Two-sided bounds on the π ionization energies of NHCHCHNH

C₂H₄N₂ is the planar all-trans zigzag NH–CH–CH–NH, numbered 1 to 4 in that order. Its chain bonds lie in the yz plane at ±30° to +y, with the even atoms towards +z, and all its angles are 120°, with the zigzag continued by the H on N1 and the H on N4. Its bonds, and their symmetric copies, are N1–C2 = 1.27, C2–C3 = 1.47, N–H = 1.01 and C–H = 1.09 Å. Ĥ is the Coulomb Hamiltonian of 4 π electrons (26 more are frozen) in 4 orbitals: π₁² π₂² of Hartree–Fock (RHF) in cc-pVDZ, and the 2 virtual π combinations closest to the STO-3G space. Its rounded integrals define a finite-basis problem, not the continuum one. Energies are in eV, with totals counted from E(RHF) = −186.932 Eh. The Fock levels are π₁ −13.69 (28% each on C2 and C3), π₂ −11.07 (34% each on N1 and N4), π₃ 4.92 (28% each on N1 and N4) and π₄ 9.77 (35% each on C2 and C3). Percentages are uncertified weights of orbitals on atoms and, below, of vectors in excitations i → a of the RHF determinant (only the largest are listed).

ψ is the lowest of 12 ¹Ag states (in C₂h). Bound the vertical ionization energies I₁ ≤ I₂ ≤ …, counted within each symmetry, to ²Bg and ²Au states of C₂H₄N₂⁺ in the same orbitals, with trial spaces of up to n + 1 holes and n particles (1h, 2h1p, …) and sharp floors under higher levels. Bounds are rounded outwards. Widths are taken from the printed bounds; other table entries, intermediate steps and diagnostics use unrounded values.

As exceptions, the intervals for I + ε and comparisons between bounds come from the printed numbers. In the tables, the Ritz value θ₁ is an upper bound, and so is rounded up.

A converged Temple bound fixes ψ's energy at −1.6330. Counted from there, Ritz values θ_j are upper bounds on I_j. Let W be the Gram matrix of their residuals, with W₁₁ = σ₁². Let β_m be level m + 1, rounded down after an untimed diagonalization and proved by a Cholesky factorization, so that I_(m+1) ≥ β_m. If θ_m < β_m, the eigenvalues of the m×m matrix θ_j δ_jk − W_jk/√((β_m − θ_j)(β_m − θ_k)) are lower bounds on I₁ to I_m (Lehmann; Temple for m = 1).

²Bg has 10 states, beginning with 92% π₂ hole, 45% π₂² → π₄, 69% π₁ π₂ → π₃ and 35% π₁ π₂ → π₃, and β₁ = 20.38, β₂ = 22.42 and β₃ = 26.65. The bare π₂ hole has θ = 11.069 + 1.633, and 29% of its variance is from 2h1p terms; its largest part is 33% π₁ π₂² → π₃ π₄. At 2h1p, θ₁ = 12.124, θ₂ = 20.772, W₁₁ = 15.54, W₂₂ = 6.470 and |W₁₂| = 4.346. Temple gives I₁ ≥ 12.124 − 15.54/(20.38 − 12.124) ≈ 10.24. For m = 2 the diagonal is 12.124 − 15.54/10.296 = 10.61 and 20.772 − 6.470/1.648 = 16.85, and the coupling 4.346/√(10.296×1.648) = 1.06, so I₁ ≥ 10.44 and I₂ ≥ 17.02.
space | size | ms | θ₁ | σ₁ | I₁ ≥ (m = 1) | I₁ ≥ (m = 2) | I₁ ≥ (m = 3) | I₂ without β₁
1h | 1 | 0.5 | 12.71 | 4.75 | 9.75 | – | – | –
2h1p | 5 | 0.7 | 12.13 | 3.94 | 10.24 | 10.44 | 10.97 | [17.21, 20.78]
3h2p | 9 | 0.7 | 11.433 | 0.630 | 11.388 | 11.395 | 11.392 | [20.23, 20.42]
At 2h1p, m = 3 is 1.6 times as tight as Temple.

²Au has 10 states, beginning with 82% π₁ hole, 57% π₂² → π₃, 42% π₁² → π₃ and 41% π₁ π₂² → π₃², and β₁ = 18.21, β₂ = 22.89 and β₃ = 26.18. The bare π₁ hole has θ = 13.685 + 1.633, and 21% of its variance is from 2h1p terms; its largest part is 32% π₁² π₂ → π₃ π₄. At 2h1p, Temple gives I₁ ≥ 14.386 − 3.730²/(18.21 − 14.386) ≈ 10.74.
space | size | ms | θ₁ | σ₁ | I₁ ≥ (m = 1) | I₁ ≥ (m = 2) | I₁ ≥ (m = 3)
1h | 1 | 0.5 | 15.32 | 4.76 | 7.47 | – | –
2h1p | 5 | 0.7 | 14.39 | 3.73 | 10.74 | 12.46 | 13.09
3h2p | 9 | 0.7 | 13.630 | 0.686 | 13.526 | 13.577 | 13.562
At 2h1p, m = 3 is 2.8 times as tight as Temple.

The best bounds, including those from β, compare with Koopmans' theorem (ε is the Fock level, as rounded) as follows, for the distinct tabulated levels enclosed to within 2 eV:
state | largest part | I | width/I | Koopmans' −ε | I + ε
1 ²Bg | 92% π₂ hole | [11.395, 11.433] | 0.33% | 11.07 | [0.325, 0.363]
1 ²Au | 82% π₁ hole | [13.577, 13.630] | 0.39% | 13.69 | [−0.113, −0.060]
2 ²Bg | 45% π₂² → π₄ | [20.38, 20.42] | 0.20% | – | –